One electron on the bare nuclei of C₅H₈ (SMILES C=C/C=C/C)

The 13 nuclei of C₅H₈ are fixed by this idealized Z-matrix, in bohr and degrees:
C1
C2 C1 2.55
C3 C2 2.75 C1 123
C4 C3 2.55 C2 123 C1 180
C5 C4 2.8 C3 124 C2 180
H6 C1 2.05 C2 122 C3 0
H7 C1 2.05 C2 120 C3 180
H8 C2 2.05 C1 119 H6 180
H9 C3 2.05 C2 117 C1 0
H10 C4 2.05 C3 120 C2 0
H11 C5 2.05 C4 112 C3 0
H12 C5 2.05 C4 110 C3 −120
H13 C5 2.05 C4 110 C3 120
One nonrelativistic electron in ℝ³ has H = −½Δ − Σ Zᵢ/rᵢ in atomic units. We enclose the deepest levels of this ion, C₅H₈³⁷⁺.

Bounds are rounded outwards (lower ones down, upper ones up). Percentages come from the printed numbers.

Near a nucleus Z, the other 12 attract by Φ + U₁ + U₂ + …, where the multipole Uₗ has the angular mean square (Mₗrˡ)²/(2l+1), so M₁ is the field. Its 1s level should be near e = −Z²/2 − Φ. Distances are shown rounded, but all sums use them unrounded.
C1: Φ = 6/2.55 + 6/4.66 + 6/6.99 + 6/9.38 + 2×1/2.05 + 1/3.97 + 1/5.08 + 1/7.64 + 1/9.45 + 2×1/10.6 ≈ 6.989, so e ≈ −24.989. The fields, 0.92 from C2, 0.28 from C3, 0.24 from H6, 0.24 from H7 and 8 more, combine to M₁ = 1.23; M₂ = 0.448 and M₃ = 0.212.
C2: Φ = 6/2.55 + 6/2.75 + 6/4.66 + 6/7.28 + 1/4.03 + 1/3.99 + 1/2.05 + 1/4.11 + 1/5.10 + 1/7.75 + 2×1/8.42 ≈ 8.440, so e ≈ −26.440. The fields, 0.92 from C1, 0.79 from C3, 0.28 from C4, 0.24 from H8 and 8 more, combine to M₁ = 0.761; M₂ = 0.534 and M₃ = 0.246.
C3: Φ = 6/4.66 + 6/2.75 + 6/2.55 + 6/4.73 + 1/5.17 + 1/6.51 + 1/4.13 + 1/2.05 + 1/3.99 + 1/4.998 + 2×1/6.04 ≈ 8.951, so e ≈ −26.951. The fields, 0.92 from C4, 0.79 from C2, 0.28 from C1, 0.27 from C5 and 8 more, combine to M₁ = 0.672; M₂ = 0.569 and M₃ = 0.243.
C4: Φ = 6/6.99 + 6/4.66 + 6/2.55 + 6/2.8 + 1/7.71 + 1/8.65 + 1/5.11 + 1/3.99 + 1/2.05 + 1/4.04 + 2×1/3.996 ≈ 8.569, so e ≈ −26.569. The fields, 0.92 from C3, 0.77 from C5, 0.28 from C2, 0.24 from H10 and 8 more, combine to M₁ = 0.836; M₂ = 0.533 and M₃ = 0.242.
C5: Φ = 6/9.38 + 6/7.28 + 6/4.73 + 6/2.8 + 1/9.69 + 1/11.2 + 1/7.91 + 1/5.17 + 1/4.13 + 3×1/2.05 ≈ 7.095, so e ≈ −25.095. The fields, 0.77 from C4, 0.27 from C3, 0.24 from H11, 0.24 from H12 and 8 more, combine to M₁ = 1.05; M₂ = 0.242 and M₃ = 0.210.

Cutting space into disjoint balls and their exterior, with Neumann conditions, lowers every level. For a nucleus alone in a ball of radius d, the slopes of hydrogen's regular s and p solutions at Zd give floors, in units of Z²: C (d = 0.9) has its first two levels above −0.504×36 and −0.183×36; H (d = 0.6) has no level under −2.557. In C3's ball the others attract by at most Σ Z/(distance − 0.9) ≈ 6/3.76 + 6/1.85 + 6/1.65 + 6/3.83 + 1/4.27 + 1/5.61 + 1/3.23 + 1/1.15 + 1/3.09 + 1/4.10 + 2×1/5.14, which rounds up to 12.6. The exterior's potential is harmonic, so it is lowest on some ball's surface. For each ball, here are that attraction, the floors under its first two levels, and the floor under the potential on its surface.
ball | others | first | second | surface
C1 | 9.8 | −28.0 | −16.4 | −16.5
C2 | 11.9 | −30.1 | −18.5 | −18.6
C3 | 12.6 | −30.8 | −19.2 | −19.3
C4 | 12.1 | −30.3 | −18.7 | −18.8
C5 | 9.9 | −28.1 | −16.5 | −16.6
H9 (the worst H) | 11.7 | −14.3 | – | −13.4
So at most 5 levels lie under ρ = −19.3, set by C3's surface, and the ground energy is at least −30.8, against −722 for the united atom.

With that count, Temple's lower bound lies about σ²/(−19.3 − e) under the energy of a trial function with variance σ². A plain 1s has σ² ≈ M₁²/Z² + 9M₂²/2Z⁴ + 45M₃²/Z⁶. The factor 1 + Σ Uₗ(1/(lZ²) + r/((l+1)Z)), over l ≤ L, cancels those multipoles and gains about 9M₁²/4Z⁴ + 15M₂²/2Z⁶ + 525M₃²/8Z⁸.
C1: σ² ≈ 1.23²/36 + 0.448²/288 + 0.212²/1037 ≈ 0.043, and with every remainder bounded it is at most 0.044, costing 0.044/5.69 = 0.0077. Polarizing gains 0.0026 + 3.2×10⁻⁵ + 1.8×10⁻⁶, and leaves σ² ≤ 0.0012, 0.00015, 8.5×10⁻⁵ for L = 1, 2, 3.
C2: σ² ≈ 0.761²/36 + 0.534²/288 + 0.246²/1037 ≈ 0.017, and with every remainder bounded it is at most 0.018, costing 0.018/7.14 = 0.0025. Polarizing gains 0.0010 + 4.6×10⁻⁵ + 2.4×10⁻⁶, and leaves σ² ≤ 0.0012, 9.5×10⁻⁵, 1.9×10⁻⁵ for L = 1, 2, 3.
C3: σ² ≈ 0.672²/36 + 0.569²/288 + 0.243²/1037 ≈ 0.014, and with every remainder bounded it is at most 0.014, costing 0.014/7.65 = 0.0018. Polarizing gains 0.00078 + 5.2×10⁻⁵ + 2.3×10⁻⁶, and leaves σ² ≤ 0.0013, 9.2×10⁻⁵, 1.5×10⁻⁵ for L = 1, 2, 3.
C4: σ² ≈ 0.836²/36 + 0.533²/288 + 0.242²/1037 ≈ 0.020, and with every remainder bounded it is at most 0.021, costing 0.021/7.27 = 0.0029. Polarizing gains 0.0012 + 4.6×10⁻⁵ + 2.3×10⁻⁶, and leaves σ² ≤ 0.0012, 0.00011, 2.6×10⁻⁵ for L = 1, 2, 3.
C5: σ² ≈ 1.05²/36 + 0.242²/288 + 0.210²/1037 ≈ 0.031, and with every remainder bounded it is at most 0.032, costing 0.032/5.80 = 0.0055. Polarizing gains 0.0019 + 9.4×10⁻⁶ + 1.7×10⁻⁶, and leaves σ² ≤ 0.00043, 0.00011, 4.9×10⁻⁵ for L = 1, 2, 3.

Lehmann's method treats the 5 functions together: if (H−λ)(H−ρ) is negative on the span of m of them, m levels lie between λ and ρ. Terms between sites are bounded by Cauchy–Schwarz. This and Ritz's upper bounds take 0.7 s of interval arithmetic. The table has each level's enclosure without polarization, its widths before rounding as L grows, and the best enclosure.
level | near | L=0 | widths at L=1, 2, 3 | best | width/Φ
1 | C3 | [−26.9529, −26.9510] | 0.0002, 1×10⁻⁵, 4×10⁻⁶ | [−26.951906, −26.951900] | 7×10⁻⁵%
2 | C4 | [−26.5723, −26.5694] | 0.0002, 2×10⁻⁵, 6×10⁻⁶ | [−26.570684, −26.570677] | 8×10⁻⁵%
3 | C2 | [−26.4424, −26.4399] | 0.0002, 1×10⁻⁵, 4×10⁻⁶ | [−26.440984, −26.440980] | 5×10⁻⁵%
4 | C5 | [−25.1000, −25.0945] | 7×10⁻⁵, 2×10⁻⁵, 8×10⁻⁶ | [−25.096468, −25.096458] | 0.0001%
5 | C1 | [−24.9963, −24.9885] | 0.0002, 3×10⁻⁵, 2×10⁻⁵ | [−24.99132, −24.99129] | 0.0004%

The C levels spread over at least 1.96, from C3 up to C1. To more digits C1's e is in [−24.9885963, −24.9885962], so level 5 lies between 0.00269 and 0.00273 below it. The balls' −30.8 was 14% too low.